Bazley's projection for a perturbed oscillator on the line

(a) A particle on the line has H = −d²/dx² + V with V = V₀ + P, V₀ = x² and P = 4/(x⁴ + x² + 1) (ħ²/2m = 1). E₀ is its lowest energy. Bound E₀ from below using only matrix elements of 1/P.
(b) E₀ is its lowest energy among odd states. The rest is as in (a).

Bounds are rounded outwards (lower ones down, upper ones up). Gaps and percentages come from the rounded numbers as printed.

(a) The ground state has no node, so work among even states. By symmetry all formulas are written for x > 0.

With V₀ alone the levels are eₙ = 4n + 1, so E₀ ≥ 1. As P > 0, Cauchy–Schwarz gives P ≥ Σ|φᵢ⟩(M⁻¹)ᵢⱼ⟨φⱼ| over the first few eigenfunctions, with Mᵢⱼ = (φᵢ, φⱼ/P). This leaves all other levels unmoved. Here 1/P = x⁴/4 + x²/4 + 1/4. In units of ‖φ₀‖², integrals are averages over e^(−x²), with ⟨xⁿ⁺²⟩/⟨xⁿ⟩ = (n + 1)/2.

Start with φ₀ = e^(−x²/2):
  M₀₀ = ⟨1/4 + x²/4 + x⁴/4⟩ = 1/4 + 1/8 + 3/16 = 9/16
The lowest level moves to 1 + 16/9 = 25/9, which is under e₁ = 5 and so bounds E₀.

Add φ₁ = (1 − 2x²)e^(−x²/2), of energy 5 and squared norm 2:
  M₀₁ = ⟨1/4 − x²/4 − x⁴/4 − x⁶/2⟩ = 1/4 − 1/8 − 3/16 − 15/16 = −1
  M₁₁ = ⟨1/4 − 3x²/4 + x⁴/4 + x⁸⟩ = 1/4 − 3/8 + 3/16 + 105/16 = 53/8
On this span the operator is diag(e) + M⁻¹diag(‖φ‖²) = [[1197/349, 256/349], [128/349, 1889/349]]. Its characteristic equation 349E² − 3086E + 6385 = 0 has no root below 3.302, which is under e₂ = 9 and so bounds E₀.

Upper bound. Take ψ = (1 + x² + x⁴)φ with φ = e^(−x²), where the prefactor cancels the denominator of P. Averaging over the normalized φ², ⟨xⁿ⁺²⟩/⟨xⁿ⟩ = (n + 1)/4, so ⟨x²⟩ = 1/4, ⟨x⁴⟩ = 3/16, ⟨x⁶⟩ = 15/64, ⟨x⁸⟩ = 105/256 and ⟨x¹⁰⟩ = 945/1024. Then
  norm = ⟨x⁸ + 2x⁶ + 3x⁴ + 2x² + 1⟩ = 105/256 + 15/32 + 9/16 + 1/2 + 1 = 753/256
  kinetic = ⟨4x¹⁰ − 8x⁸ + 4x⁶⟩ = 945/256 − 105/32 + 15/16 = 345/256
  potential = ⟨x¹⁰ + 2x⁸ + 3x⁶ + 6x⁴ + 5x² + 4⟩ = 945/1024 + 105/128 + 45/64 + 9/8 + 5/4 + 4 = 9033/1024
and E₀ ≤ (345/256 + 9033/1024)/(753/256) = 3471/1004 < 3.458.

So 3.302 ≤ E₀ ≤ 3.458, a gap of 6.5% of the shift that P causes (2.40). Numerically (uncertified) E₀ ≈ 3.4015. On the same scale the lower bounds 1.000, 2.777 and 3.302 miss it by 100%, 26% and 4.1%, and the upper by 2.4%.

(b) Writing ψ = xf(|x|) makes f a radial function in 3 dimensions, with ∇²f = f″ + 2f′/x and weight x². Below, x stands for |x|.

With V₀ alone the levels are eₙ = 4n + 3, so E₀ ≥ 3. Here 1/P = x⁴/4 + x²/4 + 1/4. In units of ‖φ₀‖², integrals are averages over e^(−x²), with ⟨xⁿ⁺²⟩/⟨xⁿ⟩ = (n + 3)/2.

Start with φ₀ = e^(−x²/2):
  M₀₀ = ⟨1/4 + x²/4 + x⁴/4⟩ = 1/4 + 3/8 + 15/16 = 25/16
The lowest level moves to 3 + 16/25 = 91/25, which is under e₁ = 7 and so bounds E₀.

Add φ₁ = (1 − 2x²/3)e^(−x²/2), of energy 7 and squared norm 2/3:
  M₀₁ = ⟨1/4 + x²/12 + x⁴/12 − x⁶/6⟩ = 1/4 + 1/8 + 5/16 − 35/16 = −3/2
  M₁₁ = ⟨1/4 − x²/12 + x⁴/36 − 2x⁶/9 + x⁸/9⟩ = 1/4 − 1/8 + 5/48 − 35/12 + 105/16 = 31/8
On this span the operator is diag(e) + M⁻¹diag(‖φ‖²) = [[1957/487, 128/487], [192/487, 10627/1461]]. Its characteristic equation 1461E² − 16498E + 42553 = 0 has no root below 3.98, which is under e₂ = 11 and so bounds E₀.

Upper bound. Take f = (1 + x² + x⁴)φ with φ = e^(−x²), where the prefactor cancels the denominator of P. Averaging over the normalized φ², ⟨xⁿ⁺²⟩/⟨xⁿ⟩ = (n + 3)/4, so ⟨x²⟩ = 3/4, ⟨x⁴⟩ = 15/16, ⟨x⁶⟩ = 105/64, ⟨x⁸⟩ = 945/256 and ⟨x¹⁰⟩ = 10395/1024. Then
  norm = ⟨x⁸ + 2x⁶ + 3x⁴ + 2x² + 1⟩ = 945/256 + 105/32 + 45/16 + 3/2 + 1 = 3145/256
  kinetic = ⟨4x¹⁰ − 8x⁸ + 4x⁶⟩ = 10395/256 − 945/32 + 105/16 = 4515/256
  potential = ⟨x¹⁰ + 2x⁸ + 3x⁶ + 6x⁴ + 5x² + 4⟩ = 10395/1024 + 945/128 + 315/64 + 45/8 + 15/4 + 4 = 36691/1024
and E₀ ≤ (4515/256 + 36691/1024)/(3145/256) = 54751/12580 < 4.36.

So 3.98 ≤ E₀ ≤ 4.36, a gap of 32% of the shift that P causes (1.18). Numerically (uncertified) E₀ ≈ 4.183. On the same scale the lower bounds 3.00, 3.64 and 3.98 miss it by 100%, 46% and 17%, and the upper by 15%.